Delsarte–Yudin and Cohn–Woo three-point bounds for 42 axes on ℝP⁵ with the image-screened repulsion 1/r − 1/√(r² + 0.16)

N = 42 undirected axes in ℝ⁶ act as classical particles. Two at an angle θ have the distance r = sin θ. The energy E sums 1/r − 1/√(r² + 0.16) over all 861 pairs, and E₀ is its minimum.

Bounds are rounded outwards (lower ones down, upper ones up). The percentages that pairs and triples leave or close come from the printed bounds.

Write 1/r − 1/√(r² + 0.16) as f(t), with t = cos²θ. The zonal polynomials of ℝP⁵ are P₁ = (6t − 1)/5, P₂ = (80t² − 48t + 3)/35, P₃ = (112t³ − 120t² + 30t − 1)/21, P₄ = (2304t⁴ − 3584t³ + 1680t² − 240t + 5)/165, … By the addition theorem, each structure factor S_k = 1 + (1/21) Σ_pairs P_k(t) is a sum of squares. For h = Σ c_k P_k,
E = 882 c₀ − 21 h(1) + Σ_pairs (f − h) + 21 Σ_(k≥1) c_k S_k,
so E₀ ≥ 882 c₀ − 21 h(1) if h ≤ f and c₁, c₂, … ≥ 0.

Where should h touch f? The uniform moments are ⟨t^j⟩ = 1/6, 1/16, 1/32, … If S₁ to S_m vanished, a particle's 41 partners would have Σ t^j = 42⟨t^j⟩ − 1 = 6, 13/8, 5/16, … up to j = m. Rule m, the Gauss or Radau quadrature for these sums, puts w partners at each root t of a polynomial. As f's derivatives are nonnegative, its Hermite interpolant there is an h ≤ f. Each has c_k ≥ 0, and proves E₀ ≥ 21 Σ w f. The last column is the rule's own 1 + Σ w P_(m+1)(t), which no real configuration can make negative. All entries are calculated from the unrounded t and w.
m | polynomial | t (w) | f(t) | lower bound | S_(m+1)
1 | 41t − 6 | 0.146 (41) | 0.08909 | 76.70 | −1.7
2 | t(48t − 13) | 0 (18.85), 0.271 (22.15) | 0.07152, 0.1106 | 79.754 | 0.68
At m = 3, 40t² − 4t − 1 has a root outside (0, 1). Rule 2 has S₄ = 2.2, S₅ = −0.016, S₆ = 1.4, S₇ = 1.1, S₈ = 0.91. Imposing S_k ≥ 0 up to k = 14 gives 79.758.

For an explicit h of degree 2, round the nodes to 0, 0.25, 0.25 (doubled where h is tangent). Calculated unrounded and shown to 6 decimals, f's divided differences are
order 0: 0.071523, 0.106416, 0.106416
order 1: 0.13957, 0.19382
order 2: 0.217
h = 0.071523 + 0.13957t + 0.217t(t − 0.25)
= 0.071523 + 0.085319t + 0.217t²
= 0.099306 + 0.1796 P₁ + 0.094938 P₂.
Here f − h = t(t − 0.25)² f⁽³⁾(ξ)/6 ≥ 0, h(1) = 0.37384 and E₀ ≥ 79.73.

Could real particles follow rule 2? Call its shells A, B. The polynomials ℓ_a = Σ ℓ_ak P_k that are 1 on shell a and 0 on the others are 0.3846 − 3.0769 P₁, 0.6154 + 3.0769 P₁. Sums of their products would be uniform averages, so a pair in shell c, at t, would carry 42 Σ ℓ_ak ℓ_bk P_k(t)/n_k − ℓ_a(1)δ_bc − ℓ_b(1)δ_ac triangles with the other sides a and b, where n_k = 1, 20 counts harmonics. The table uses the unrounded t and ℓ.
ab on c | Gram determinant (best signs) | count
AA on A | 1 | 7.621
AB on A | 0.729 | 10.225
BB on A | 0.458 | 11.929
AA on B | 0.729 | 8.698
AB on B | 0.458 | 10.148
BB on B | 0.469 | 11.006
The counts aren't all integers.

For three distinct particles x, y, z let u = x·y, v = x·z, p = y·z − uv and q = (1 − u²)(1 − v²). The zonal polynomials of the azimuths about x become Q₀ = 1, Q₁ = p, Q₂ = (5p² − q)/4, Q₃ = (7p³ − 3pq)/4, Q₄ = (21p⁴ − 14p²q + q²)/8, Q₅ = (33p⁵ − 30p³q + 5pq²)/8, … Averaged over triples, for i, j of the parity of k, M_k[i, j] = 40⟨u^i v^j Q_k⟩ + ⟨u^(i+j) (1 − u²)^k⟩ is positive semidefinite, by the same addition theorem, and the Gram determinant requires q ≥ p². A semidefinite program adds this up to total degree D, and interval arithmetic verifies its bound.
D | moments | nearest shells t (w) with w > 0.06, uncertified | lower bound | seconds
8 | 14 | 0.0005 (18.9), 0.27 (22.1) | no gain | 0.3
12 | 33 | 0 (18.2), 0.07 (1), 0.27 (21.5), 0.35 (0.2) | 79.776 | 0.3
16 | 63 | 3×10⁻⁵ (16.9), 0.05 (2.3), 0.17 (2.1), 0.28 (19.7) | 79.817 | 2.0
20 | 107 | 0 (17.5), 0.06 (1.2), 0.15 (2.5), 0.28 (19.2), 0.35 (0.5) | 79.826 | 7.6
24 | 168 | 0.001 (18.3), 0.16 (3.4), 0.28 (19.3) | 79.828 | 36

The best of 1000 numerical descents has, numerically, 21 kinds of site, with t from 0 to 0.369. Its verified energy gives 79.828 ≤ E₀ ≤ 79.989. Random positions average 93.82, so the correlation energy (the amount that the upper bound saves) is 13.83. Pairs alone leave 1.7% of the correlation energy. Triples close 0% of that at D = 8, 7.8% at D = 12, 25.5% at D = 16, 29.4% at D = 20 and 30.3% at D = 24, leaving 1.2%.

At D = 16 the gain over pairs (uncertified) falls to 85% without q ≥ p², 94% without M₀, 45% without M₁, 19% without M₂, 43% without M₃, 75% without M₄ and 74% without M₅. These tests don't cover the other constraints. At D = 24, S₁ to S₆ are 0.00020, 0.0029, 0.73, 2.0, 0.12, 1.3 in the relaxed optimum and 0.00054, 0.026, 0.79, 1.9, 0.34, 1.2 in the trial. On the trial, the certificate's slack comes from M₅ (29%), M₂ (26%), penalized triangles (20%), M₃ (12%), M₄ (6%) and smaller terms (7%). No pair's slack can exceed the gap, so interval bounds on it show that a ground state has every r ≥ 0.21.